Bottom of the lowest band, from local energies, in a face-centred cubic lattice with space group Fm3̄m

A particle in the infinite continuum has H = −∇² + V, where

V = 6 C₁ + 2.5 C₂ − 6 C₃
C₁ = cos x cos y cos z
C₂ = cos 2x + cos 2y + cos 2z
C₃ = cos 2x cos 2y cos 2z

Lengths are in units of a/2π and energies of (2πħ/a)²/2m, for a cube of side a. Reciprocal vectors G = (h, j, l) have integer entries that are all even or all odd, and |G|² = h² + j² + l². Bound the least energy E₀, which is measured from V's mean. “+ cyclic” adds the two images, under x → y → z → x, of all the terms before it in its sum.

Bounds are rounded outwards (lower ones down, upper ones up). Percentages come from the printed numbers.

Term by term V ≥ −(6×1 + 2.5×3 + 6×1) = −19.5, and subdividing the cell proves V ≥ v = −8.51. To improve on E₀ ≥ −8.51, write H = (∇ + ∇S)†·(∇ + ∇S) + ε, with S real and periodic. Here ε = V + ∇²S − |∇S|² is the local energy of exp(−S). The first term is nonnegative and annihilates exp(−S), so min ε ≤ E₀ ≤ max ε (Barta).

Build S from C₁, C₂ and C₃. Each symmetrized wave C below has −∇²C = tC, so its coefficient in ∇Cᵢ·∇Cⱼ is that in CᵢCⱼ times (tᵢ + tⱼ − t)/2.

wave | t | size at most
C₁ | 3 | 1
C₂ | 4 | 3
C₃ | 12 | 1
C₄ = cos(2x + 2y) + cos(2x − 2y) + cyclic | 8 | 6
C₅ = cos 3x cos y cos z + cyclic | 11 | 3
C₆ = cos 4x + cos 4y + cos 4z | 16 | 3
C₇ = cos 3x cos 3y cos z + cyclic | 19 | 3
C₈ = cos 4x cos 2y cos 2z + cyclic | 24 | 3
C₉ = cos 3x cos 3y cos 3z | 27 | 1
C₁₀ = cos(4x + 4y) + cos(4x − 4y) + cyclic | 32 | 6
C₁₁ = cos 4x cos 4y cos 4z | 48 | 1

C₁² = 1/8 + (1/8) C₂ + (1/16) C₄ + (1/8) C₃, so |∇C₁|² = 3/8 + (1/8) C₂ − (1/16) C₄ − (3/8) C₃
C₁C₂ = (3/2) C₁ + (1/2) C₅, so ∇C₁·∇C₂ = 3 C₁ − C₅
C₁C₃ = (1/8) C₁ + (1/8) C₅ + (1/8) C₇ + (1/8) C₉, so ∇C₁·∇C₃ = (3/4) C₁ + (1/4) C₅ − (1/4) C₇ − (3/4) C₉
C₂² = 3/2 + C₄ + (1/2) C₆, so |∇C₂|² = 6 − 2 C₆
C₂C₃ = (1/4) C₄ + (1/2) C₈, so ∇C₂·∇C₃ = C₄ − 2 C₈
C₃² = 1/8 + (1/8) C₆ + (1/16) C₁₀ + (1/8) C₁₁, so |∇C₃|² = 3/2 + (1/2) C₆ − (1/4) C₁₀ − (3/2) C₁₁

For S = s₁C₁ + s₂C₂ + s₃C₃, ε has mean −0.375 s₁² − 6 s₂² − 1.5 s₃², and its terms include C₁ times 6 − 3 s₁ − 6 s₁s₂ − 1.5 s₁s₃, C₂ times 2.5 − 4 s₂ − 0.125 s₁² and C₃ times −6 − 12 s₃ + 0.375 s₁².

The coefficients 2, 0.625 and −0.5 would make ∇²S cancel V. Tuned for a term-by-term estimate, S = 1.2 C₁ + 0.31 C₂ gives
ε = −1.1166 + 0.168 C₁ + 1.08 C₂ − 5.46 C₃ + 0.09 C₄ + 0.744 C₅ + 0.1922 C₆.
The waves add up to at most 12.217 in size, so E₀ ≥ −13.34, which is no better than v.

Tuned for the true minimum, S = 0.48 C₁ + 0.31 C₂ − 0.41 C₃ gives
ε = −0.91515 + 3.9624 C₁ + 1.2312 C₂ − 0.9936 C₃ + 0.2686 C₄ + 0.396 C₅ + 0.10815 C₆ − 0.0984 C₇ − 0.5084 C₈ − 0.2952 C₉ + 0.042025 C₁₀ + 0.25215 C₁₁.
At (π/2, π/2, π/2), ε ≈ −2.70, and subdivision proves −2.79 ≤ ε ≤ 7.3 everywhere.

Since min ε is concave in S, it can be maximized numerically, and then proved by subdivision. The listed waves join S in order of their terms' sizes in the last ε above. The shortfall is measured from the upper end of −2.120 ≤ E₀ ≤ −2.119, which Ritz's method and a Schur complement give in 847 fully symmetric functions (the ground state is positive, so it has that symmetry).

waves in S | rounded coefficients of C₁, C₂, C₃ | E₀ ≥ | relative shortfall | time
C₁, C₂ and C₃ | 0.49, 0.31, −0.41 | −2.78 | 31% | 4.0 s
+ C₄, C₈ | 0.57, 0.39, −0.43 | −2.53 | 19% | 0.6 s
+ C₅, C₆, C₇ | 0.76, 0.40, −0.42 | −2.47 | 17% | 0.5 s
+ C₉, C₁₀, C₁₁ | 0.64, 0.40, −0.47 | −2.26 | 6.7% | 0.6 s

Second-order perturbation theory gives −6²×(1/8)/3 − 2.5²×(3/2)/4 − 6²×(1/8)/12 ≈ −4.219, which is provably too low, by about 99% of |E₀|.

Scale V by λ, and compare the first row's bound and relative shortfall with those of the Schur complement on the 6 functions of least t, which lowers λV among the rest to a floor proved afresh for each λ. Barta's bounds use the unrounded coefficients.

λ | E₀ at most | floor of λV | rounded coefficients in S | Barta | Schur
0.25 | −0.20998 | −2.13 | 0.29, 0.13, −0.12 | −0.309 (47%) | −0.21011 (0.062%)
1 | −2.119 | −8.51 | 0.49, 0.31, −0.41 | −2.78 (31%) | −2.185 (3.1%)
4 | −15.5 | −34.1 | 0.83, 0.50, −1.2 | −18.4 (19%) | −26.2 (69%)
16 | −94.9 | −137 | 1.5, 0.86, −2.9 | −99.0 (4.3%) | −152.9 (61%)

Barta's bound is the higher only at λ = 4 and 16.